Sum-rule bounds on the π polarizability of 4-fluoropyridine

4-Fluoropyridine, C₅H₄FN, is the planar ring N–CH–CH–C(F)–CH–CH, numbered 1 to 6 in that order, with F7 on C4. The ring atoms lie on a circle in the yz plane, with z pointing from its centre to N1 and numbers increasing from +z towards +y, and outside bonds are radial. Its bonds, and their symmetric copies, are N1–C2 = 1.33, C2–C3 = 1.40, C3–C4 = 1.39, C4–F7 = 1.33 and C–H = 1.09 Å. Ĥ is the Coulomb Hamiltonian of 8 π electrons (42 more are frozen) in 7 orbitals: π₁² π₂² π₃² π₄² of Hartree–Fock (RHF) in cc-pVDZ, and the 3 virtual π combinations closest to the STO-3G space. Its rounded integrals define a finite-basis problem, not the continuum one. Energies are in Eh, with totals counted from E(RHF) = −345.569 Eh. The Fock levels are π₁ −0.710 (85% on F7), π₂ −0.546 (29% on N1), π₃ −0.381 (29% each on C4 and N1), π₄ −0.360 (26% each on C3 and C5), π₅ 0.205 (35% on C4), π₆ 0.212 (26% each on C2 and C6) and π₇ 0.437. Percentages are uncertified weights of orbitals on atoms and, below, of vectors in excitations i → a of the RHF determinant (only the largest are listed).

ψ is the lowest of 260 ¹A₁ states (in C₂v). An excited state n, at ω above it, has strength s = |⟨n|Z|ψ⟩|², where Z sums the electrons' coordinates. Bound α_zz = 2Σs/ω, and likewise α_yy, in atomic units, from the sums m_k = Σsωᵏ, which are expectation values in ψ, and a sharp floor under ω. Bounds are rounded outwards. Widths are taken from the printed bounds; other table entries, intermediate steps and diagnostics use unrounded values.

Z takes ψ into 259 excited ¹A₁ states, as 44% π₃ → π₅ and 44% π₄ → π₆. The lowest (32% π₃ → π₅) has ω ≥ Δ = 0.372. Both ψ and Δ come from an untimed diagonalization, and are then verified. The sums are m₀ = 4.61052, m₁ = 2.04496, m₂ = 0.932108 and m₃ = 0.446582. Putting every ω at Δ gives Unsöld's α_zz ≤ 2m₀/Δ = 9.2210/0.372 ≈ 24.8. The mean is a₁ = m₁/m₀ = 0.44354, so by convexity α_zz ≥ 9.2210/0.44354 ≈ 20.78. With the variance b₁² = m₂/m₀ − a₁² ≈ 0.00544, the worst case is a 2×2 matrix with elements a₁, b₁ and a* that has one level at Δ. That needs a* = 0.372 + 0.00544/(0.44354 − 0.372) ≈ 0.4480, so α_zz ≤ 9.2210/(0.44354 − 0.00544/0.4480) ≈ 21.38. From m₃ the true element is a₂ ≈ 0.8783, and 9.2210/(0.44354 − 0.00544/0.8783) ≈ 21.083 is a lower bound again. In general the sums through m_2k fix k Lanczos steps, and α_zz = 2m₀/(a₁ − b₁²/(a₂ − b₂²/…)). As the derivatives of 1/ω alternate in sign, this is too low when cut off after a_k (Gauss), and too high when closed by the a* that puts a pole at Δ (Radau):
k | a_k | b_k | a* | α_zz ≥ | ≤ | width/middle
1 | 0.4435 | 0.07375 | 0.4480 | 20.78 | 21.38 | 2.8%
2 | 0.8783 | 0.2217 | 0.4862 | 21.083 | 21.123 | 0.19%
3 | 1.257 | 0.5362 | 0.7451 | 21.0978 | 21.1045 | 0.032%
4 | 1.633 | 0.5489 | 0.7114 | 21.1002 | 21.1013 | 0.0052%

The 4 steps take 1 ms. At k = 2, Gauss puts the rounded strengths 4.488 at 0.431 and 0.122 at 0.891, and Radau 0.840 at 0.372, 3.700 at 0.450 and 0.070 at 0.987. The uncertified spectrum's main lines are 4.34 at 0.428 (44% π₄ → π₆), 0.0640 at 0.568 (18% π₄² → π₆²) and 0.0612 at 0.663 (77% π₁ → π₅). Radau's pole at Δ gives 21% of its bound, but the real level only 0.18% of α_zz. The upper side has 57% of the unrounded slack. The oscillator strengths sum to 2m₁ = 4.09, against 8 active electrons.

Y takes ψ into 230 excited ¹B₂ states, as 48% π₄ → π₅ and 41% π₃ → π₆. The lowest (44% π₄ → π₅) has ω ≥ Δ = 0.242. Here m₀ = 4.287, so α_yy ≤ 8.574/0.242 ≈ 35.5, and then:
k | a_k | b_k | a* | α_yy ≥ | ≤ | width/middle
1 | 0.4419 | 0.07721 | 0.2718 | 19.4 | 20.5 | 5.5%
2 | 0.8927 | 0.2570 | 0.3484 | 19.698 | 19.781 | 0.42%
3 | 0.9182 | 0.5340 | 0.7424 | 19.725 | 19.748 | 0.12%

By each table's last row, the difference α_zz − α_yy lies in [1.3522, 1.3763], and its sign is settled at k = 1. At a frequency ν < 0.372, 2/ω becomes 1/(ω − ν) + 1/(ω + ν). At k = 4, the ν² coefficient of α_zz lies in [112.822, 112.921], and α_zz(ν) in:
ν | k = 1 | k = 2 | k = 4
0.11 | [22.15, 23.01] | [22.535, 22.607] | [22.5609, 22.5637]
0.22 | [27.5, 30.2] | [28.41, 28.75] | [28.499, 28.522]
0.33 | [46.5, 74.4] | [50.4, 57.1] | [51.11, 51.92]